Effective mass along ∇x from the ground state's density, in a simple cubic lattice with space group Pm3̄n

In the infinite continuum, H = −∇² + (∇²√ρ)/√ρ has ground state √ρ, where

ρ = 1 + 0.15 C₁ − 0.1 C₂
C₁ = cos(x + y) + cos(x − y) + cyclic
C₂ = cos 2x cos y − cos 2x cos z + cyclic

For small k along ∇x the lowest band is φ|k|². Bound φ = m/m*, which is also a mean-field condensate's superfluid fraction at this density. “+ cyclic” adds the two images, under x → y → z → x, of all the terms before it in its sum.

Bounds are rounded outwards (lower ones down, upper ones up). Percentages come from the printed numbers.

For periodic u, the state √ρ exp(iκ(x + u)) has energy κ²J, where J = ⟨ρ|∇(x + u)|²⟩ is a mean over the cell. The best u is exact to order κ², so φ = min J. Subdividing the cell proves 0.29 ≤ ρ ≤ 1.91, so φ ≥ 0.29. By Cauchy–Schwarz, any conserved current also gives a lower bound. A uniform one gives φ ≥ 1/⟨1/ρ⟩ ≥ 0.90, and straight streamlines (Leggett) the mean of each line's harmonic mean, φ ≥ 0.94. At fixed x, ρ averages to 1, so no u(x) improves on φ ≤ 1.

Any u has a residual r = ∇·ρ∇(x + u), and correcting it would lower J by exactly ⟨r (−∇·ρ∇)⁻¹ r⟩. Replacing ρ there by its extremes puts the minimum between J − R/0.29 and J − R/1.91, where R = ⟨r (−∇²)⁻¹ r⟩. These 23 waves are needed, with −∇²f = tf:

wave | t | mean square
f₁ = sin x cos y + sin x cos z | 2 | 1/2
f₂ = sin 2x cos y − sin 2x cos z | 5 | 1/2
f₃ = sin x cos 2y − sin x cos 2z | 5 | 1/2
f₄ = sin 2x | 4 | 1/2
f₅ = sin 2x cos y cos z | 6 | 1/8
f₆ = sin x cos 2y cos z + sin x cos y cos 2z | 6 | 1/4
f₇ = sin 2x cos 2y + sin 2x cos 2z | 8 | 1/2
f₈ = sin 2x cos 2y cos z − sin 2x cos y cos 2z | 9 | 1/4
f₉ = sin 3x cos y + sin 3x cos z | 10 | 1/2
f₁₀ = sin x cos 3y + sin x cos 3z | 10 | 1/2
f₁₁ = sin x cos 3y cos z − sin x cos y cos 3z | 11 | 1/4
f₁₂ = sin 2x cos 2y cos 2z | 12 | 1/8
f₁₃ = sin 3x cos 2y − sin 3x cos 2z | 13 | 1/2
f₁₄ = sin 2x cos 3y − sin 2x cos 3z | 13 | 1/2
f₁₅ = sin 3x cos 2y cos z + sin 3x cos y cos 2z | 14 | 1/4
f₁₆ = sin 2x cos 3y cos z + sin 2x cos y cos 3z | 14 | 1/4
f₁₇ = sin x cos 3y cos 2z + sin x cos 2y cos 3z | 14 | 1/4
f₁₈ = sin 4x | 16 | 1/2
f₁₉ = sin 4x cos y cos z | 18 | 1/8
f₂₀ = sin 3x cos 3y + sin 3x cos 3z | 18 | 1/2
f₂₁ = sin x cos 4y cos z + sin x cos y cos 4z | 18 | 1/4
f₂₂ = sin 4x cos 2y + sin 4x cos 2z | 20 | 1/2
f₂₃ = sin 2x cos 4y + sin 2x cos 4z | 20 | 1/2

∇x·∇C₁ = −2 f₁ and ∇x·∇C₂ = −2 f₂ + f₃. So u = 0 has r = −0.3 f₁ + 0.2 f₂ − 0.1 f₃ and R = 0.3²×(1/2)/2 + 0.2²×(1/2)/5 + 0.1²×(1/2)/5 ≈ 0.02750, giving 0.905 ≤ φ ≤ 0.986, which gains nothing from below. Next vary u in f₁, f₂ and f₃.

−∇·(C₁∇f₁) = f₁ + 2 f₄ + 6 f₅ + 3 f₆ + 2 f₇
−∇·(C₂∇f₁) = −(1/4) f₂ + (1/4) f₃ − (3/2) f₈ + 2 f₁₁ + (5/4) f₁₃ − (5/4) f₁₄
−∇·(C₁∇f₂) = −4 f₂ + 2 f₃ + 6 f₈ + 4 f₁₃
−∇·(C₂∇f₂) = −(1/4) f₁ + 3 f₅ + (3/2) f₆ − 2 f₇ − (5/4) f₉ − (5/4) f₁₀ − 6 f₁₂ + (7/2) f₁₅ + (7/2) f₁₆ + 4 f₁₈ − 9 f₁₉ − (9/4) f₂₀ + (5/2) f₂₂
−∇·(C₁∇f₃) = 2 f₂ + 6 f₈ + 7 f₁₁ + 4 f₁₄
−∇·(C₂∇f₃) = (1/4) f₁ − f₄ + (5/4) f₉ − (5/4) f₁₀ + 6 f₁₂ − (7/2) f₁₅ − (7/2) f₁₇ + (9/4) f₂₀ + (9/2) f₂₁ − (5/2) f₂₃

With coefficients c₁, c₂ and c₃, J = 1 + 0.3 c₁ − 0.2 c₂ + 0.1 c₃ + 1.075 c₁² + 0.025 c₁c₂ − 0.025 c₁c₃ + 2.2 c₂² + 0.3 c₂c₃ + 2.5 c₃². Near its minimum, u = −0.14 f₁ + 0.05 f₂ − 0.02 f₃ has J ≈ 0.97303 and
r = −0.00075 f₁ − 0.0105 f₂ − 0.0185 f₃ + 0.044 f₄ + 0.141 f₅ + 0.0705 f₆ + 0.032 f₇ − 0.006 f₈ − 0.00875 f₉ − 0.00375 f₁₀ − 0.007 f₁₁ − 0.042 f₁₂ − 0.0475 f₁₃ + 0.0295 f₁₄ + 0.0245 f₁₅ + 0.0175 f₁₆ + 0.007 f₁₇ + 0.02 f₁₈ − 0.045 f₁₉ − 0.01575 f₂₀ − 0.009 f₂₁ + 0.0125 f₂₂ + 0.005 f₂₃.
Then R ≈ 0.00117 (its largest parts being 35% from f₅, 21% from f₄ and 18% from f₆), so 0.9689 ≤ φ ≤ 0.9725. The best u has the symmetry of ∇x·∇ρ, and all such waves up to a cutoff give:

symmetrized waves in u | J ≤ | φ ≥ | φ ≤ | width/(1 − φ) | time
4 with t ≤ 5 | 0.9728 | 0.9697 | 0.9723 | 9.2% | 1 ms
10 with t ≤ 10 | 0.97215 | 0.97124 | 0.97201 | 2.7% | 9 ms
24 with t ≤ 18 | 0.971832 | 0.971727 | 0.971816 | 0.32% | 1 ms
53 with t ≤ 33 | 0.9717937 | 0.9717853 | 0.9717924 | 0.025% | 1 ms
118 with t ≤ 54 | 0.97179043 | 0.97179000 | 0.97179037 | 0.0013% | 10 ms

So 1.02902851 ≤ m*/m ≤ 1.02902891. Second order in ρ − 1 gives 1 − 0.02750, which is provably too high, by about 2.5% of 1 − φ.

Changing the modulation gives:

ρ | second order | certified φ
1 + 0.075 C₁ − 0.05 C₂ | 0.9931 | [0.9931, 0.9932]
1 − 0.075 C₁ + 0.05 C₂ | 0.9931 | [0.9929, 0.9930]
1 − 0.1 C₂ | 0.9950 | [0.9949, 0.9950]
1 + 0.15 C₁ | 0.9775 | [0.9783, 0.9784]